The monomer–dimer gas on a two-dimensional net with coordination 4 and 6

The infinite net has sites A, B, C and D in each cell (r₁,r₂). The bonds are A–A(0,1), A–C(−1,0), A–C(−1,−1), A–D, A–D(0,−1), B–B(0,1), B–C, B–D(0,−1), C–C(0,1), C–D, D–D(0,1) and their translates, where a bare letter means cell 0. Dimers cover bonds, no two sharing a site, with activity z = 1/2. Bound the pressure p = lim (ln Z)/N per site.

Bounds are rounded outwards (lower ones down, upper ones up). Gaps and percentages come from the printed numbers.

By Heilmann–Lieb the matching polynomial's roots are real, with squares x ≤ 4(6 − 1) = 20. So p is the mean of g(x) = ½ ln(1 + (1/2)x), whose derivatives alternate in sign. By Godsil, ⟨xᵏ⟩ counts closed walks of length 2k on the tree of self-avoiding paths.

From A, the paths of 1, 2, … steps number 6, 30, 130, 550, 2282, and the closed walks of 2, 4, … steps 6, 6² + 6×5 = 66, 6³ + 2×6×30 + 6×5² + 130 = 856, then 11974 and 174920.
From B, the paths of 1, 2, … steps number 4, 16, 76, 336, 1464, and the closed walks of 2, 4, … steps 4, 4² + 2×3 + 2×5 = 32, 4³ + 2×4×16 + 2×3² + 2×5² + 76 = 336, then 4096 and 54632.
From C or D, the paths of 1, 2, … steps number 6, 28, 124, 524, 2198, and the closed walks of 2, 4, … steps 6, 6² + 5×5 + 3 = 64, 6³ + 2×6×28 + 5×5² + 3² + 124 = 810, then 11138 and 160820.
With four rings of 3 bonds per cell, the mean first departs from that on the tree of all non-reversing paths at k = 3: 709 − 6×4/4 = 703.

For k = 0, 1, …, the moments mₖ = ⟨xᵏ⟩ begin 1, 11/2, 113/2, 703, 19173/2, 137798, 2048905, 31187760. The means of (20 − x)xᵏ begin 29/2, 107/2, 427, 8947/2, 53932, 707055.

A Gauss, Radau or Lobatto rule replaces the spectrum by a few weighted nodes with the same moments up to order K, fixing none, one or both ends of x's range as nodes. The others are the roots of a polynomial that is orthogonal under the weight which vanishes at those ends. The rule integrates a Hermite interpolant of g, whose remainder has one sign, so rules with a node at 0 give lower bounds and the others upper bounds.
K = 1: Lobatto gives (29/40) g(0) + (11/40) g(20), so p ≥ 0.329.
   Gauss gives g(11/2), so p ≤ 0.661.
K = 2: Radau gives (105/226) g(0) + (121/226) g(113/11), so p ≥ 0.485.
   Radau gives (841/946) g(107/29) + (105/946) g(20) ≈ 0.465 + 0.133, so p ≤ 0.598.
K = 3: Lobatto gives 0.38984 g(0) + 0.55773 g(854/107) + 0.052430 g(20) ≈ 0 + 0.448 + 0.063, so p ≥ 0.511.
   Gauss, from the roots of 35x² − 523x + 899, gives 0.6796 g(1.982) + 0.3204 g(12.96) ≈ 0.2340 + 0.3224, so p ≤ 0.557.
K = 4: Radau, from the roots of 2697x² − 52025x + 189713, gives 0.2950 g(0) + 0.4890 g(4.882) + 0.2160 g(14.41) ≈ 0 + 0.302 + 0.227, so p ≥ 0.529.
   Radau, from the roots of 13317x² − 168085x + 228013, gives 0.6090 g(1.546) + 0.36550 g(11.076) + 0.02551 g(20) ≈ 0.1744 + 0.3431 + 0.0306, so p ≤ 0.549.
K = 5: Lobatto, from the roots of 228013x² − 3900710x + 12067047, gives 0.2637 g(0) + 0.4664 g(4.054) + 0.2575 g(13.05) + 0.01242 g(20) ≈ 0 + 0.2583 + 0.2598 + 0.0149, so p ≥ 0.5330.
   Gauss, from the roots of 111912x³ − 2647125x² + 15169453x − 12543565, gives 0.490603 g(0.99114) + 0.351604 g(7.4184) + 0.157793 g(15.244) ≈ 0.09874 + 0.27241 + 0.16997, so p ≤ 0.5412.

Gaps are relative to the last row's midpoint, p ≈ 0.538, and K = 9 is skipped.
K | p ≥ | p ≤ | gap/p
6 | 0.5361 | 0.5397 | 0.67%
7 | 0.5367 | 0.5384 | 0.32%
8 | 0.53734 | 0.53809 | 0.14%
10 | 0.53759 | 0.53776 | 0.032%
11 | 0.537622 | 0.537698 | 0.014%
These rules and 11 exact moments took 2 s. The Mayer series begins 11/8 − 113/32 + 703/48 − 19173/256 ≈ −62.40, with growing terms. At K = 8, knowing only x ≤ 40 gives p ≤ 0.53823, and having no ceiling p ≤ 0.53837, which multiply the gap by 1.2 and 1.4.

The covered share of the sites is ρ = ⟨zx/(1 + zx)⟩. Its derivatives in x alternate too, and the rules without the top node are Padé approximants. These are the first few.
ρ ≤ 11z/(2 + 11z) ≤ 0.7334
ρ ≥ 121z/(22 + 226z) ≥ 0.4481
ρ ≤ (385z + 1798z²)/(70 + 1046z + 1798z²) ≤ 0.6159
ρ ≥ (29667z + 267514z²)/(5394 + 104050z + 379426z²) ≥ 0.5366
ρ ≤ (1231032z + 16472319z² + 25087130z³)/(223824 + 5294250z + 30338906z² + 25087130z³) ≤ 0.5790
K = 11 gives 0.56471 ≤ ρ ≤ 0.56531. The Bethe approximation, which ignores rings, gives p ≈ 0.53838, and that lies 0.13% of p above the upper bound.